The ground-state spin of spins 1 on an 11-site fragment of the triangular lattice

All 11 sites have spin s = 1. H = Σ J Sᵢ·Sⱼ over 14 bonds:
J = 3 on 1–5, 2–3, 4–7, 5–8, 7–11, 9–10
J = 1 on 1–2, 2–6, 3–4, 3–6, 6–9, 6–10, 8–9, 10–11
Without diagonalizing, which total spin from 0 to 11 has the least energy E(S)? M is the total Sᶻ.

Bounds are rounded outwards (lower ones down, upper ones up). Differences and the percentage come from the printed bounds.

Lieb–Mattis fails on the loop 2–3–6–2, with its 3 antiferromagnetic bonds. A best collinear state turns 2, 4, 5, 9, 11 down and frustrates 3–6, 6–10, for an energy −26 + 2×2 = −22 and |M| = 1. A matrix-product state certifies E(1) ≤ −32.456. Any sector with a lower bound above that is out.

Split H − 5M into solvable pieces, whose minima add up to a lower bound. S(A) sums the spins on the sites A, and a ⊗ b → c gives the sizes of two spins and of their sum. M′ is a piece's own M:
  S₁·S₂ − M′ is least at 1 ⊗ 1 → 0: −2 − 1×0 = −2; likewise S₃·S₄, S₈·S₉ and S₁₀·S₁₁
  S₁·S₅ − M′ is least at 1 ⊗ 1 → 0: −2 − 1×0 = −2; likewise S₄·S₇, S₅·S₈ and S₇·S₁₁
  2 S₂·S₃ − 2M′ is least at 1 ⊗ 1 → 0: 2×(−2) − 2×0 = −4; likewise S₉·S₁₀
  2 S₅·S(1,8) − 3M′ is least at 1 ⊗ 2 → 1: 2×(−3) − 3×1 = −9; likewise S₇·S(4,11)
  0.5 S(2,3,6)² − 2M′ is least at spin 1: 0.5×2 − 2×1 = −1; likewise S(6,9,10)²
Bonds in several pieces get their full J: 2 + 1 = 3 on 1–5, 2–3 (and bonds equivalent by symmetry). The pieces' fields total 3 + 2×1 = 5 on 1, 4, 5, 7, 8, 11; 2×2 + 1 = 5 on 2, 3, 9, 10; 2×2 = 4 on 6. The field missing on single spins costs at most 1×1 = 1. Subtract the squares' s(s+1) terms, 6. The sum is −4×2 − 4×2 − 2×4 − 2×9 − 2×1 − 1 − 6 = −51, so at M = S, E(S) ≥ −51 + 5S. That reaches −32.456 at S ≈ 3.71, and excludes S ≥ 4.

A moment bound minimizes ⟨H⟩ requiring only ⟨O†O⟩ ≥ 0 for spin polynomials O of a given degree (at degree 3, scalars and vectors on connected sites), and that S² acts as S(S+1) in the moments used. Optimality adds two facts about a sector's lowest state: ⟨[H, Sᵢ·Sⱼ×Sₖ]⟩ = 0, and ⟨[O, [H, O]]⟩ ≥ 0 for O = Σ c Sᵢ·Sⱼ. Certified bounds on E(S) (costs are for S = 1), with a dash where one wasn't run:
S | multiplets | degree 1 (18 moments, <0.1 s) ≥ | degree 2 (436, 0.3 s) ≥ | + optimality (436, 0.5 s) ≥ | + degree 3 (1195, 2 s) ≥ | trial ≤
0 | 1585 | −44.369 | −32.624 | −32.553 | −32.327 | −32.267
1 | 4213 | −44.590 | −32.879 | −32.791 | −32.534 | −32.456
2 | 5500 | −43.842 | −32.347 | −32.273 | −31.974 | −31.856
3 | 5313 | −42.231 | −30.957 | – | – | –
The spins not listed are already excluded.

Degree 1 removes none; degree 2 removes S = 2 and 3; optimality removes none; degree 3 removes S = 0. E(1) is enclosed to 0.078 (0.24% of 32.456). So the ground state has S = 1, as the collinear state suggests. The lowest level of another spin lies between −32.327 + 32.456 = 0.129 and −32.267 + 32.534 = 0.267 higher. In H − hM, no higher spin crosses before h = −31.974 + 32.456 = 0.482.

Uncertified mean ⟨Sᶻᵢ⟩ at M = S = 1 in the last relaxation (trial state in brackets): 0.13 (0.11) on {1,4,8,11}, −0.07 (−0.06) on {2,3,9,10}, −0.09 (−0.07) on {5,7}, 0.92 (0.95) on {6}. Over all sites they add up to M, apart from rounding.